Zero-point energy of ¹²¹Sb¹H⁻ from local energies

The ²Π state of ¹²¹Sb¹H⁻, not rotating and with electron spin ignored, is modelled in cm⁻¹ on the whole line by

H = −33.06 d²/dx² + V, V = 24420y² − 1700y³ + 900y⁴, y = 1 − e⁻ˣ < 1.

Here x = 1.4(r − 1.744) for a bond length r in Å, and the reduced mass 0.99949 u gives the kinetic coefficient K = 33.06. V was fitted to CCSD(T)/def2-TZVPPD energies from 1.42 to 2.40 Å (rms error 5 cm⁻¹ about its unrounded minimum) and made to keep a single well outside that range; the rounded numbers define H.

Enclose the lowest eigenvalue E₀, and test the spectroscopic formulas for ¹²¹Sb¹H⁻ against it. All claims are about this model, not about experiment.

Bounds, including any figure marked "at least", are rounded outwards (lower ones down, upper ones up). Slacks and percentages come from the printed numbers.

Expanding, V = 24420(x² − 1.07x³ + 0.7246x⁴ + …). Perturbation theory then gives levels Y₀₀ + ωₑ(v + ½) − ωₑxₑ(v + ½)², with ωₑ = 2√(33.06·24420) = 1797.0255, ωₑxₑ = 34.9850 and Dunham's constant Y₀₀ = 0.7095.

A Morse curve D(y − η)² has levels (2v + 1)√(KD)(1 − η) − K(v + ½)². With D = 23618 and η = 2×10⁻⁵, V minus that curve is about −9.447×10⁻⁶ + 0.9447y + 802y² − 1700y³ + 900y⁴, which is at least −0.01 (lowest at y = −0.001). So

E₀ ≥ √(33.06·23618)·0.99998 − 33.06/4 − 0.01 ≥ 875.3.

For A = d/dx + W(y), H = K A†A + U with U = V − KW² + K(1 − y)dW/dy, so E₀ ≥ min U. A linear W repeats the Morse comparison. A term wy² in W would cancel the −1700y³ at w ≈ −0.945, and keeps U bounded below for |w| < √(900/33.06) = 5.22. Take

W = −0.53465 + 27.21y − 0.941y²,
U ≈ 890.112 + 0.1208y − 28.14y² − 7.023y³ + 870.7y⁴.

U has minima 889.884 at y = −0.125 and 889.886 at y = 0.129, so E₀ ≥ 889.88. That removes 96% of the Morse bound's slack. It is still 0.58 under the best upper bound below, 890.461234. In an uncertified grid solution the discarded K⟨A†A⟩ accounts for 0.0012 cm⁻¹, and the rest is the mean of U above the bound.

From above, take φ = exp(−26.65x − 27.2e⁻ˣ). Integrating by parts, 54.4⟨yⁿ⁺¹⟩ = (1.1 − n)⟨yⁿ⟩ + n⟨yⁿ⁻¹⟩, so ⟨y⟩ = 0.02022, ⟨y²⟩ = 0.01841952, ⟨y³⟩ = 0.0004387 and ⟨y⁴⟩ = 0.001000. The kinetic energy is 33.06·26.65/2, and

E₀ ≤ ⟨H⟩ ≈ 440.5245 + 449.8048 − 0.7457 + 0.9004, at most 890.484.

The local energy Hφ/φ ≈ 889.23 + 89.92y − 39.11y² − 1700y³ + 900y⁴ has variance σ² = 140.82. Also V ≥ 23600y², which puts E₁ above 2575. Temple's inequality, E₀ ≥ ⟨H⟩ − σ²/(E₁ − ⟨H⟩), then lowers ⟨H⟩ by 140.82/(2575 − 890.484) ≈ 0.0836, to E₀ ≥ 890.400.

Now multiply φ by a polynomial F(y). Any positive ψ gives Barta's bound E₀ ≥ min Hψ/ψ, which is the factorization with W = −ψ′/ψ; a linear program chooses F for it. Temple's bound uses the F of lowest energy (Ritz's). Each slack is the distance below 890.461234, relative to the anharmonic shift |E₀ − ωₑ/2| = 8.05.

degree ≤ | Barta | slack | Temple | slack | Ritz (upper) | time
0 | 140.0 | 9320% | 890.400 | 0.76% | 890.484 | 300 ms
2 | none better | – | 890.416 | 0.56% | 890.480 | 400 ms
4 | none better | – | 890.461193 | 0.00051% | 890.461245 | 500 ms
6 | none better | – | 890.461230 | 5.0×10⁻⁵% | 890.461234 | 800 ms
8 | none better | – | 890.461233 | 1.2×10⁻⁵% | 890.461234 | 1.9 s

As x → ∞ (y → 1) the local energy tends to V(1) − Kp² = 23620 − 33.06·26.65² = 140.04415 for every F that is positive at y = 1, because φ decays faster than the true state. No Barta bound of this form can pass that value.

No Barta bound in the table passes Temple's for φ alone. For ¹²¹Sb¹H⁻ the best enclosure is 890.461233 ≤ E₀ ≤ 890.461234 cm⁻¹. Hence ωₑ/2 = 898.51 is too high by at least 8.0, ωₑ/2 − ωₑxₑ/4 = 889.767 is too low by at least 0.69 and ωₑ/2 − ωₑxₑ/4 + Y₀₀ = 890.4760 is too high by at least 0.014.

Gaps and ratios use the printed bounds unless stated. Intermediate decimals and uncertified values are each rounded from full precision, but the tested formulas use the printed constants. The final lower bound is the table's at degree 8, and the worked certificates are lower rungs.